Dicke model of 2 qubits with a diamagnetic term

N = 2 qubits with Pauli matrices X, Y, Z couple to an untruncated mode through q = a + a† and y = ΣXᵢ/√N. In units of a's quantum,
H = a†a + ΣZᵢ + 0.1q² + qy.
Enclose the ground energy E over all spin sectors, and ⟨q²⟩.

Bounds are rounded outwards (lower ones down, upper ones up), and product states' energies are rounded up. Gaps come from the printed numbers.

With |A|² = A†A, a†a = |a − a†|²/4 + q²/4 − 1/2, so the commuting coordinates x = (q, y) have the potential xᵀKx/4, with K = [1.4, 2; 2, 0]. The qubits' splitting is Δ = 2. If their total spin were an oscillator (Holstein–Primakoff), the squared frequencies would be the eigenvalues of diag(1, 2)(K + diag(0, 2)), so z² − 5.4z − 2.4 = 0 and z ≈ −0.413, 5.81. A negative root means that ⟨X⟩ = 0 is unstable at large N, so there is no estimate. A product state with ⟨X⟩ = 0.714, and each mode in its best Gaussian state, gives E ≤ −2.036. Ritz's method on 243 permutation-symmetric states about ⟨X⟩ = 0 gives E ≤ −2.295, a gain of C ≈ 0.259.

From below, subtract |A|²/4 for one operator A on each mode and each qubit, as if the ground state were a Gaussian in x.
For a: A = (a − a†) + 0.84q + 0.89y. Its commutator leaves (0.84 − 1)/2 = −0.08.
For a qubit: A = −icY + 1.76(X − y/√2) + (0.83q + 1.51y)/√2. Its own X has the weight 1.76 + (1.51 − 1.76)/2 = 1.635, so c = 2/1.635 ≈ 1.2232 makes the commutator supply Z. In the sum over the group, Σ(X − y/√N)² = N − y² and its cross terms cancel, so the group costs 2(c² + 1.76²)/4 ≤ 2.297.
Let W's rows be the linear forms in x that end each A. What is left of K is
K + diag(0, 1.76²) − WᵀW = [0.0055, −0.0009; −0.0009, 0.0254].
That is positive semidefinite, with the nonzero pivots 0.0055, 0.025, so E ≥ −0.08 − 2.297 = −2.377.

With more digits, and with parts of W left out:
restriction | lower bound | gap/C | time
no x in the mode's A (adiabatic) | −2.629 | 1.3 | 10 ms
W diagonal | −3.254 | 3.7 | 10 ms
no q in the qubits' A | −2.747 | 1.7 | 10 ms
no y in the mode's A | −2.530 | 0.91 | 10 ms
no restriction | −2.363 | 0.26 | 10 ms

Re-optimized squares give H + 0.05q² ≥ −2.243 and H − 0.05q² ≥ −2.534. Subtracting E ≤ −2.295 and dividing shows 1.04 ≤ ⟨q²⟩ ≤ 4.78 in the ground state, where a's vacuum has 1.

With one thing changed, and C taken afresh in each row:
change | product state's ⟨X⟩ | its energy | oscillator estimate | E | gap/C
mode–qubit couplings × 0.25 | 0 | −1.908392 | −1.925465 | [−1.925355, −1.925294] | 0.0036
× 0.5 | 0 | −1.9083 | −1.9839 | [−1.9814, −1.9800] | 0.020
× 0.75 | 0 | −1.908 | −2.131 | [−2.100, −2.088] | 0.067
× 1.5 | 0.95 | −3.433 | unstable | [−3.708, −3.476] | 5.4
× 2 | 0.985 | −5.7976 | unstable | [−6.0069, −5.8073] | 21
each N × 4 | 0.714 | −8.422 | unstable | [−8.786, −8.603] | 1.0
each N × 20 | 0.714 | −42.479 | unstable | [−42.853, −42.606] | 1.9